Magnetization curves of an Ising model on the bcc lattice, with J₁, J₂, J₃, J₅ and J₆

The infinite bcc lattice consists of the integer points (x, y, z) with all three coordinates even or all odd, with metric R² = x² + y² + z². Each site has a spin σ = ±1, and H = Σ J σᵢσⱼ, counting each pair once, with couplings labelled by symmetry class.

class | R² | example | pairs per site
1 | 3 | (0,0,0) to (1,1,1) | 4
2 | 4 | (0,0,0) to (2,0,0) | 3
3 | 8 | (0,0,0) to (2,2,0) | 6
5 | 12 | (0,0,0) to (2,2,2) | 4
6 | 16 | (0,0,0) to (4,0,0) | 3

Bound the least energy per site E₀ at each magnetization M from 0 to 1, for (J₁, J₂, J₃, J₅, J₆) = (6, 2, −4, 1, 1), (8, −3, 1, 1, −1), (10, 3, 5, −10, 1), (4, −1, −1, 3, −1) and (5, 3, −1, −1, 1).

With spatial averages M = ⟨σ⟩ and C = ⟨σᵢσⱼ⟩, the energy per site is E = 4J₁C₁ + 3J₂C₂ + 6J₃C₃ + 4J₅C₅ + 3J₆C₆. An inequality that holds in every state of a small cluster can be averaged over all the cluster's symmetry images. That makes it a linear constraint on these moments in any configuration, periodic or not. Below, a, b, c, … are the values on a cluster's sites, in order, and brackets give the classes of their pairs. Coexisting domains of two structures attain the chord between their points (M, E). Kanamori's method proves a chord to be E₀ by writing E minus the chord as a sum of nonnegative terms.

For (6, 2, −4, 1, 1), E = 24C₁ + 6C₂ − 24C₃ + 4C₅ + 3C₆. A search of periodic cells suggests these structures, with moments (M, C₁, C₂, C₃, C₅, C₆):
I: σ = −1 only where x ≡ 0 mod 2 (2-site cell, B2 order); (0, −1, 1, 1, 1, 1); E = −35
II: σ = −1 only where x + y + z ≡ 0 mod 4 (4-site cell, D0₃ order); (1/2, 0, 0, 1, 0, 1); E = −21
III: σ = +1 everywhere; (1, 1, 1, 1, 1, 1); E = 13

On the pair a (0,0,0), b (1,1,1) [in class 1], L₁ = ⟨(1−a)(1−b)⟩ = 1 − 2M + C₁ ≥ 0.
On the right triangle a (0,0,0), b (2,2,0), c (0,0,2) [ac in class 2; ab in 3; bc in 5], ⟨(b+c−a)²⟩ = 3 − 2C₂ − 2C₃ + 2C₅ ≥ 1, as the sum is odd, so L₂ = 1 − C₂ − C₃ + C₅ ≥ 0.
On (−2,0,0), (2,0,0), (0,2,0) [ac, bc in 3; ab in 6], (a+b−c)² ≥ 1 gives L₃ = 1 − 2C₃ + C₆ ≥ 0.
On the tetrahedron a (0,0,0), b (2,0,0), c (1,−1,1), d (1,1,1) [ac, ad, bc, bd in 1; ab, cd in 2], ⟨(a+b+c+d−1)²⟩ = 5 − 8M + 8C₁ + 4C₂ ≥ 1, so L₄ = 1 − 2M + 2C₁ + C₂ ≥ 0.
Chord I–II is exact, as E − (28M − 35) = 4L₁ + 4L₂ + 3L₃ + 10L₄ + 14(1 − C₃) ≥ 0.
On (0,0,0), (2,0,0) [in class 2], L₅ = ⟨(1−a)(1−b)⟩ = 1 − 2M + C₂ ≥ 0.
Chord II–III is exact, as E − (68M − 55) = 24L₁ + 4L₂ + 3L₃ + 10L₅ + 14(1 − C₃) ≥ 0.

So in a field, with energy E − hM, M = 0 for 0 < h < 28, M = 1/2 for 28 < h < 68 and M = 1 for h > 68. A linear program at fixed M also bounds E₀, starting from the range that the one-site moment leaves each term alone (Fréchet's inequalities). The table gives its bound at the M of I and II as larger clusters are admitted, and the worst gap there, relative to the 35 by which I beats a random arrangement with the same M, which has E = 0.

M | 0 | 1/2 | gap
each term alone (Fréchet) | −61 | −24 | 74%
plus L on ≤ 3 sites | −55 | −21 | 57%
plus L on ≤ 4 sites | −35 | −21 | 0

For (8, −3, 1, 1, −1), E = 32C₁ − 9C₂ + 6C₃ + 4C₅ − 3C₆. The candidates are:
I: M = 0, E = −34
IV: σ = −1 only where z ≡ 0 mod 3 (3-site cell, C11b order); (1/3, −1/3, 5/9, 1/9, −1/3, 5/9); E = −18
V: σ = −1 only where z ≡ 0 mod 4 (4-site cell); (1/2, 0, 2/3, 1/3, 0, 1); E = −7
III: M = 1, E = 30

On (0,0,0), (2,0,0), (0,2,0) [ab, ac in 2; bc in 3], (b+c−a)² ≥ 1 gives L₆ = 1 − 2C₂ + C₃ ≥ 0.
On the rhombus a (1,−1,−1), b (0,0,0), c (2,0,0), d (1,1,1) [ab, ac, bd, cd in 1; bc in 2; ad in 3], ⟨(a+b+c+d−1)²⟩ = 5 − 8M + 8C₁ + 2C₂ + 2C₃ ≥ 1, so L₇ = 2 − 4M + 4C₁ + C₂ + C₃ ≥ 0.
On (0,0,0), (4,0,0), (1,1,1) [ac in 1; bc in a further class 4, with R² = 11; ab in 6], (a−b+c)² ≥ 1 gives 1 + C₁ − C₆ − C₄ ≥ 0. On the tetrahedron a (1,1,−1), b (0,2,0), c (−1,−1,1), d (2,0,2) [ab in 1; ad, bc, cd in 4; ac, bd in 5], ⟨(a+b+c+d−1)²⟩ = 5 − 8M + 2C₁ + 4C₅ + 6C₄ ≥ 1, so 2 − 4M + C₁ + 2C₅ + 3C₄ ≥ 0. Adding these two with weights 3 and 1 cancels C₄ and leaves L₈ = 5 − 4M + 4C₁ + 2C₅ − 3C₆ ≥ 0.
Chord I–IV is exact, as E − (48M − 34) = 16L₁ + 2L₂ + 5L₆ + 3L₇ + L₈ ≥ 0.
On (0,0,0), (2,2,2) [in class 5], L₉ = ⟨(1−a)(1−b)⟩ = 1 − 2M + C₅ ≥ 0.
On the tetrahedron a (0,0,0), b (2,0,0), c (0,2,0), d (0,0,2) [ab, ac, ad in 2; bc, bd, cd in 3], ⟨(b+c+d−a−1)²⟩ = 5 − 4M − 6C₂ + 6C₃ ≥ 1, so L₁₀ = 2 − 2M − 3C₂ + 3C₃ ≥ 0.
Chord IV–V is exact, as E − (66M − 40) = 28L₁ + (3/2)L₂ + L₈ + (1/2)L₉ + (5/2)L₁₀ ≥ 0.
Chord V–III is exact, as E − (74M − 44) = 32L₁ + (3/2)L₂ + (5/2)L₉ + (5/2)L₁₀ + 3(1 − C₆) ≥ 0.
So M = 0 for 0 < h < 48, M = 1/3 for 48 < h < 66, M = 1/2 for 66 < h < 74 and M = 1 for h > 74. At M = 0 the linear program's bound, with Fréchet's inequalities always kept, drops from −34 to −104/3 without L₆. No other single L matters there.

For (10, 3, 5, −10, 1), E = 40C₁ + 9C₂ + 30C₃ − 40C₅ + 3C₆. The candidates are:
VI: σ = −1 only where x − z ≡ 0 mod 4 (2-site cell); (0, 0, −1/3, −1/3, 1, 1); E = −50
VII: σ = −1 only at (0,0,0), (1,1,1), (1,3,1), with periods (2,2,2), (2,−2,2), (−2,2,2) (8-site cell); (1/4, 0, −1/6, −1/6, 1, 1); E = −87/2
VIII: σ = −1 only at (0,0,0), with periods (1,1,1), (−1,3,−1), (−1,−1,3) (4-site cell); (1/2, 1/4, 0, 0, 1, 1); E = −27
IX: σ = −1 only at (0,0,0), with periods (2,2,2), (2,−2,2), (−2,2,2) (8-site cell); (3/4, 1/2, 1/2, 1/2, 1, 1); E = 5/2
III: M = 1, E = 42

On the sites of L₂, (a+b−c)² ≥ 1 gives L₁₁ = 1 − C₂ + C₃ − C₅ ≥ 0.
On (−2,0,0), (2,0,0), (0,2,2) [ac, bc in 5; ab in 6], (a+b−c)² ≥ 1 gives L₁₂ = 1 − 2C₅ + C₆ ≥ 0.
On the square a (0,0,0), b (2,0,0), c (0,2,0), d (2,2,0) [ab, ac, bd, cd in 2; ad, bc in 3], ⟨(a+b+c+d−1)²⟩ = 5 − 8M + 8C₂ + 4C₃ ≥ 1, so L₁₃ = 1 − 2M + 2C₂ + C₃ ≥ 0.
On a (1,1,−1), b (0,0,0), c (2,0,0), d (0,2,0), e (1,−1,1), f (−1,1,1), g (1,1,1), k (0,0,2), l (2,2,2) [ab, ac, ad, be, bf, bg, ce, cg, df, dg, ek, fk, gk, gl in 1; ag, bc, bd, bk, eg, fg in 2; ae, af, cd, ck, cl, dk, dl, ef, kl in 3; ak, al, cf, de, el, fl in 4; bl in 5], ⟨(a+2b+c+d+e+f+g+k−l−1)²⟩ = 13 − 16M + 32C₁ + 18C₂ + 6C₃ − 4C₅ ≥ 1, so L₁₄ = 6 − 8M + 16C₁ + 9C₂ + 3C₃ − 2C₅ ≥ 0.
Chord VI–VII is exact, as E − (26M − 50) = (39/2)L₁₁ + 3L₁₂ + 3L₁₃ + (5/2)L₁₄ + (19/2)(1 − C₅) ≥ 0.
On the sites of L₁₄, ⟨(a+2b+c+d+e+f+g+k−l−3)²⟩ = 21 − 48M + 32C₁ + 18C₂ + 6C₃ − 4C₅ ≥ 1, so L₁₅ = 10 − 24M + 16C₁ + 9C₂ + 3C₃ − 2C₅ ≥ 0.
Chord VII–VIII is exact, as E − (66M − 60) = (39/2)L₁₁ + 3L₁₂ + 3L₁₃ + (5/2)L₁₅ + (19/2)(1 − C₅) ≥ 0.
On the sites of L₁₄, ⟨(a+2b+c+d+e+f+g+k−l−5)²⟩ = 37 − 80M + 32C₁ + 18C₂ + 6C₃ − 4C₅ ≥ 1, so L₁₆ = 18 − 40M + 16C₁ + 9C₂ + 3C₃ − 2C₅ ≥ 0.
Chord VIII–IX is exact, as E − (118M − 86) = 9L₅ + (45/2)L₁₁ + 3L₁₂ + (5/2)L₁₆ + (13/2)(1 − C₅) ≥ 0.
Chord IX–III is exact, as E − (158M − 116) = 40L₁ + 39L₅ + 30L₁₁ + 3L₁₂ + 4(1 − C₅) ≥ 0.
So M = 0 for 0 < h < 26, M = 1/4 for 26 < h < 66, M = 1/2 for 66 < h < 118, M = 3/4 for 118 < h < 158 and M = 1 for h > 158. At M = 0 the linear program's bound drops from −50 to −63 without L₁₁, −56 without L₁₂, −56 without L₁₃ and −60 without L₁₄. No other single L matters there.

For (4, −1, −1, 3, −1), E = 16C₁ − 3C₂ − 6C₃ + 12C₅ − 3C₆. The candidates are:
X: σ = −1 only where x + y + z ≡ 0, 1 mod 4 (4-site cell, B32 order); (0, 0, −1, 1, −1, 1); E = −18
IV: M = 1/3, E = −40/3
II: M = 1/2, E = −9
III: M = 1, E = 16

On (0,0,0), (1,1,1), (2,2,2) [ab, bc in 1; ac in 5], (a+b+c)² ≥ 1 gives L₁₇ = 1 + 2C₁ + C₅ ≥ 0.
On a (−1,−1,−1), b (0,0,0), c (2,0,0), d (1,1,1) [ab, bd, cd in 1; bc in 2; ac in 4; ad in 5], ⟨(a+b+c+d−1)²⟩ = 5 − 8M + 6C₁ + 2C₂ + 2C₅ + 2C₄ ≥ 1, so 2 − 4M + 3C₁ + C₂ + C₅ + C₄ ≥ 0. On a (−1,1,−1), b (0,0,0), c (2,2,0), d (1,−1,1) [ab, bd in 1; bc in 3; ac, cd in 4; ad in 5], ⟨(a+b−c+d−1)²⟩ = 5 − 4M + 4C₁ − 2C₃ + 2C₅ − 4C₄ ≥ 1, so 2 − 2M + 2C₁ − C₃ + C₅ − 2C₄ ≥ 0. Adding these two with weights 2 and 1 cancels C₄ and leaves L₁₈ = 6 − 10M + 8C₁ + 2C₂ − C₃ + 3C₅ ≥ 0.
Chord X–IV is exact, as E − (14M − 18) = 5L₂ + L₈ + 2L₁₇ + L₁₈ ≥ 0.
Chord IV–II is exact, as E − (26M − 22) = 4L₁ + 5L₂ + L₈ + 2L₉ + L₁₈ ≥ 0.
Chord II–III is exact, as E − (50M − 34) = 16L₁ + 6L₂ + 3L₅ + 6L₉ + 3(1 − C₆) ≥ 0.
So M = 0 for 0 < h < 14, M = 1/3 for 14 < h < 26, M = 1/2 for 26 < h < 50 and M = 1 for h > 50. At M = 0 the linear program's bound drops from −18 to −24 without L₂ and −20 without L₁₇. No other single L matters there.

For (5, 3, −1, −1, 1), E = 20C₁ + 9C₂ − 6C₃ − 4C₅ + 3C₆. The candidates are:
I: M = 0, E = −18
XI: σ = −1 only where x + y + z ≡ 0, 2 mod 6 (6-site cell); (1/3, −1/3, 1/3, 2/3, 1/2, 1/3); E = −26/3
II: M = 1/2, E = −3
XII: σ = −1 only where x + y + z ≡ 0 mod 6 (6-site cell); (2/3, 1/3, 1/3, 2/3, 1/2, 1/3); E = 14/3
III: M = 1, E = 22

On a (−2,0,0), b (0,0,0), c (2,0,0), d (0,−2,2), e (0,2,2) [ab, bc in 2; bd, be in 3; ad, ae, cd, ce in 5; ac, de in 6], ⟨(a+b+c−d−e)²⟩ = 5 + 4C₂ − 4C₃ − 8C₅ + 4C₆ ≥ 1, so L₁₉ = 1 + C₂ − C₃ − 2C₅ + C₆ ≥ 0.
On a (−2,0,0), b (0,0,0), c (2,0,0), d (0,2,0), e (0,2,2) [ab, bc, bd, de in 2; ad, be, cd in 3; ae, ce in 5; ac in 6], ⟨(a+b+c−d−e)²⟩ = 5 + 4C₂ − 6C₃ − 4C₅ + 2C₆ ≥ 1, so L₂₀ = 2 + 2C₂ − 3C₃ − 2C₅ + C₆ ≥ 0.
Chord I–XI is exact, as E − (28M − 18) = 8L₁ + L₃ + 6L₄ + L₁₉ + L₂₀ ≥ 0.
On a (−2,0,0), b (0,0,0), c (2,0,0), d (0,2,0), e (−1,1,1), f (1,1,1), g (0,0,2), k (0,2,2), add these lines, whose means follow the arrows:
  −2(b + d + g + k) − 3(e + f) → −14M
  be + bf + de + df + eg + ek + fg + fk → 8C₁
  ab + bc + dk + ef + gk → 5C₂
  dg − (ad + ag + cd + cg) → −3C₃
  −(ak + ck) → −2C₅
  2ac → 2C₆
Over 2⁸ states the least sum is −8, so L₂₁ = 8 − 14M + 8C₁ + 5C₂ − 3C₃ − 2C₅ + 2C₆ ≥ 0.
Chord XI–II is exact, as E − (34M − 20) = 8L₁ + 2L₄ + L₂₀ + L₂₁ ≥ 0.
On a (1,−1,−1), b (1,1,−1), c (0,0,0), d (2,0,0), e (0,2,0), f (2,2,0), g (1,−1,1), k (−1,1,1), l (1,1,1), m (3,1,1), o (0,0,2), p (2,0,2), add:
  −4(e + f + o + p) − 8(a + b + g + l) − 14(c + d) → −76M
  4(ac + ad + bc + bd + cg + dg) + 2(cl + dl) + ek + el + fl + fm + ko + lo + lp + mp − 2(ck + dm) → 32C₁
  4(ab + ag + cd) + 2(kl + lm) + ce + co + df + dp + ef + op → 22C₂
  4bg + cf + cp + de + do − 4(bk + bm + gk + gm) → −8C₃
  −4(ak + am) → −8C₅
  6km → 6C₆
  em + fk + kp + mo − 2(cm + dk) → 0, in class 4
Over 2¹² states the least sum is −40, so L₂₂ = 20 − 38M + 16C₁ + 11C₂ − 4C₃ − 4C₅ + 3C₆ ≥ 0.
Chord II–XII is exact, as E − (46M − 26) = 12L₁ + (1/2)L₃ + (3/2)L₅ + L₂₀ + (1/2)L₂₂ ≥ 0.
Chord XII–III is exact, as E − (52M − 30) = 20L₁ + L₃ + 6L₅ + L₁₉ + L₂₀ ≥ 0.
So M = 0 for 0 < h < 28, M = 1/3 for 28 < h < 34, M = 1/2 for 34 < h < 46, M = 2/3 for 46 < h < 52 and M = 1 for h > 52.

The searches whose results were kept took 0.9 s, with candidate clusters and inequalities already listed.